A donor in a square quantum well in a strong magnetic field

A unit charge sits at the origin, and the electron is kept to −0.5 < z < 0.5 by hard walls, with no image forces. In effective atomic units the nonrelativistic electron has H = ½(p + A)² − 25 − 1/r, with A = 25(−y, x, 0), so B = 50, and the lowest Landau level is at 0. In the 3D continuum, enclose E, the lowest level with L_z = 0.

Bounds, including those on constants and percentages, are rounded outwards (lower ones down, upper ones up), as are the least and greatest depths. Gaps and percentages come from the printed numbers.

Binding is measured from the empty well's lowest level, ½π² ≈ 4.9348.

The Landau level n costs 50n. Let Vₙ(z) be the attraction's element between levels 0 and n. A unit charge at the origin has V₀ = 5·g, with ζ = 5·|z| and g = √π exp(ζ²) erfc ζ. That peaks at √(25π) ≤ 8.87, where (Vₙ/V₀)² = 1/4, 9/64 and 25/256 for n = 1, 2, 3, and falls as 1/|z| − 0.02/|z|³. On n ≥ 1, a computed matrix norm gives 1/r ≤ 1.61n√B, so the attraction and E use at most 1.61/√50 + 4.9349/50 ≤ 0.33 of those levels' cost. Completing the square on them puts E between the lowest levels of the 1D wells V₀ and
  W = V₀ + Y/0.67,  Y = Σ Vₙχₙ over all n ≥ 1.
Freezing z gives χₙ = Vₙ/(50n), and Schur's test allows the smoothed χₙ = (50n + ½p_z²)⁻¹Vₙ, taken on the whole line. The table's Y is summed from unrounded Vₙ.
z | axial attraction | V₀ | V₁ | V₂ | frozen Y | smoothed Y
0 | ∞ | 8.86 | 4.43 | 3.3 | 0.69 | 0.35
0.05 | 20.0 | 6.83 | 2.59 | 1.6 | 0.18 | 0.14
0.1 | 10.0 | 5.46 | 1.59 | 0.83 | 0.060 | 0.064
0.2 | 5.00 | 3.79 | 0.684 | 0.25 | 0.010 | 0.014
0.4 | 2.50 | 2.26 | 0.185 | 0.036 | 7.0e-4 | 0.0011

The nodes of u″ = −q²u, q² = 2(depth + ε), count the levels below ε. Take ε = −0.73 with the frozen W's greatest depth in each step, and ε = 0.16 with V₀'s least. Start from u′(0) = 0, by symmetry, and carry q and u′/u unrounded.
z | greatest | q | final u′/u | least | q | final u′/u
0 to 0.02 | 9.9 | 4.28 | −0.368 | 7.93 | 4.02 | −0.324
0.02 to 0.03 | 8.52 | 3.95 | −0.526 | 7.53 | 3.92 | −0.480
0.03 to 0.05 | 7.99 | 3.81 | −0.825 | 6.82 | 3.74 | −0.767
0.05 to 0.08 | 7.11 | 3.57 | −1.24 | 5.93 | 3.49 | −1.16
0.08 to 0.1 | 6.09 | 3.27 | −1.49 | 5.45 | 3.35 | −1.42
0.1 to 0.13 | 5.56 | 3.11 | −1.87 | 4.83 | 3.16 | −1.79
0.13 to 0.16 | 4.9 | 2.89 | −2.24 | 4.32 | 2.99 | −2.18
0.16 to 0.2 | 4.37 | 2.70 | −2.79 | 3.78 | 2.81 | −2.74
0.2 to 0.24 | 3.81 | 2.48 | −3.42 | 3.34 | 2.65 | −3.39
0.24 to 0.31 | 3.37 | 2.30 | −4.99 | 2.77 | 2.42 | −5.01
0.31 to 0.5 | 2.79 | 2.03 | −4250 | 1.86 | 2.01 | 8060 (after a node)
With 0 and 1 nodes in z > 0, −0.73 ≤ E ≤ 0.16.

With fine steps, and χ₁ to χ_N smoothed and used in the trial f(z)(|0⟩ + Σχₙ|n⟩):
N | lower | upper | gap/binding | seconds
0 | −0.36 | −0.18 | 3.5% | 0.1
1 | −0.322 | −0.240 | 1.6% | 0.1
3 | −0.314 | −0.257 | 1.1% | 0.1
10 | −0.310 | −0.263 | 0.90% | 0.1
40 | −0.310 | −0.264 | 0.88% | 0.1
Relative gaps use the electron's binding energy at the best upper bound, 5.1988. The adiabatic approximation, which keeps V₀ alone, has its level between −0.186 and −0.184. So the fine steps account for a gap of at most 0.039%, and that approximation misses between 1.5% and 2.5% of the binding.

The adiabatic state has ⟨V₀⟩ ≈ 5.19 and √⟨z²⟩ ≈ 0.173 (uncertified), and rms distance from the axis √(2/50) ≈ 0.200.

Varying B:
B | lower | upper
50 | −0.310 | −0.264
150 | −2.208 | −2.194
350 | −3.9590 | −3.9524
750 | −5.7511 | −5.7476
1500 | −7.5758 | −7.5734